Is Seidl's plan optimal for three electrons with a softened Coulomb repulsion?

On a continuous line, the unit cells from x = 0 to 6 have constant densities ρ = A 0.1, B 0.2, C 0.3, D 0.55, E 0.95, F 0.9. Pairs at distance d repel with w = 1/√(d² + 4). V is the least mean repulsion of any plan, a joint distribution of the 3 positions with density ρ.

Bounds on V are rounded outwards (lower ones down, upper ones up), and percentages come from the printed numbers. Numbers after “at least” are rounded down, and those after “within” up, as is the constant κ.

With ∫xρ = 12.25 and ∫x²ρ = 55.80, the mean d² of a pair is at most (55.80 − 150.06/3) = 5.78, which would need a fixed centre of mass. As w is falling and convex in d², V ≥ 0.959.

The running totals of ρ are 0.1, 0.3, 0.6, 1.15, 2.1, 3. Seidl's plan puts particles where they reach t, t + 1 and t + 2, for t uniform in (0, 1), moving linearly through
t | positions | repulsion, at the unrounded positions
0 | 0, 3.73, 4.89 | 0.857
0.1 | 1, 3.91, 5 | 0.946
0.15 | 1.25, 4, 5.06 | 0.969
0.3 | 2, 4.16, 5.22 | 1.045
0.6 | 3, 4.47, 5.56 | 1.150
1 | 3.73, 4.89, 6 | 1.200
Integrating over t gives V ≤ 1.087513. The plan would be optimal if w were convex in d, but w is concave below d ≈ 1.41. The tangent at d = 2.55 stays under w down to 0, and using it on that stretch makes w convex and gives V ≥ 1.057457. The two differ because neighbours come within 1.06.

A plan on cell centres becomes a continuous one, with the same distances, when all particles slide together across their cells. This one gives V ≤ 1.101:
probability | cells | d | repulsion, rounded
0.1 | AEE | 4, 4, 0 | 0.224 + 0.224 + 0.500 = 0.948
0.2 | BEF | 3, 4, 1 | 0.277 + 0.224 + 0.447 = 0.948
0.3 | CEF | 2, 3, 1 | 0.354 + 0.277 + 0.447 = 1.078
0.15 | DDF | 0, 2, 2 | 0.500 + 0.354 + 0.354 = 1.208
0.25 | DEF | 1, 2, 1 | 0.447 + 0.354 + 0.447 = 1.248

For a lower bound, take any plan and round each coordinate up or down at random, independently and without bias, to a mesh of spacing h. That adds a variance of h²/6 on average, so if w″ ≤ κ the repulsion rises by at most κh²/6 for each pair, or κh²/2 in all. Here w″ peaks at d² = 6, and κ = 0.0253 suffices. Whatever the plan, each cell's weight goes equally to its ends, giving node occupations m. So for any potential u on the nodes, the rounded plan costs at least the mesh bound, Σmu + min(repulsion − Σu), minimized over all their configurations. For h = 1, with an optimal u rounded:
x = 0, 1, 2, 3, 4, 5, 6: m = 0.05, 0.15, 0.25, 0.425, 0.75, 0.925, 0.45; u = 0, 0.092, 0.201, 0.353, 0.482, 0.48, 0.348
Rounded down, Σmu is 1.1761 and the minimum is −0.1063, with particles at 2, 5 and 5.

Finer meshes, with upper bounds from sliding plans across cells of side h (the best of which stands for V in gap/V), give
h | nodes | mesh bound | κh²/2, rounded up | V ≥ | V ≤ | gap/V | time
1 | 7 | 1.069 | 0.013 | 1.056 | 1.101 | 4.2% | <0.01 s
1/2 | 13 | 1.0799 | 0.0032 | 1.0767 | 1.0875 | 1.0% | <0.01 s
1/4 | 25 | 1.08243 | 0.00080 | 1.08163 | 1.08432 | 0.25% | 0.02 s
1/8 | 49 | 1.08306 | 0.00020 | 1.08286 | 1.08358 | 0.066% | 0.04 s
1/16 | 97 | 1.083249 | 0.000050 | 1.083199 | 1.083364 | 0.015% | 0.1 s
1/32 | 193 | 1.083288 | 0.000013 | 1.083275 | 1.083319 | 0.0041% | 0.7 s

In the finest mesh plan, particles can coincide, and the centre of mass has variance 0.18, against 0.29 in Seidl's. A particle's mean distance to its nearest neighbour, by its cell, is (uncertified)
cell | A | B | C | D | E | F
Seidl's plan | 3.32 | 2.55 | 1.82 | 1.26 | 1.09 | 1.08
mesh plan | 3.48 | 2.71 | 2.22 | 0.81 | 0.76 | 1.19

The best of these bounds are 1.083275 ≤ V ≤ 1.083319, so Seidl's plan is too high by at least 0.38%. Changing the range in w = 1/√(d² + s), and taking the better of the mesh h = 1/16 and the bounds from Seidl's plan:
s | V ≥ | V ≤ | Seidl's plan | which is
0.25 | 1.7325 | 1.7326 | 1.7326 | optimal, as the tangent at d = 0.64 leaves w unchanged at all its distances
1 | 1.49438 | 1.49479 | 1.49479 | within 0.028%, but not proved optimal
9 | 0.82482 | 0.82490 | 0.83146 | too high by at least 0.79%
36 | 0.46850 | 0.46852 | 0.47104 | too high by at least 0.53%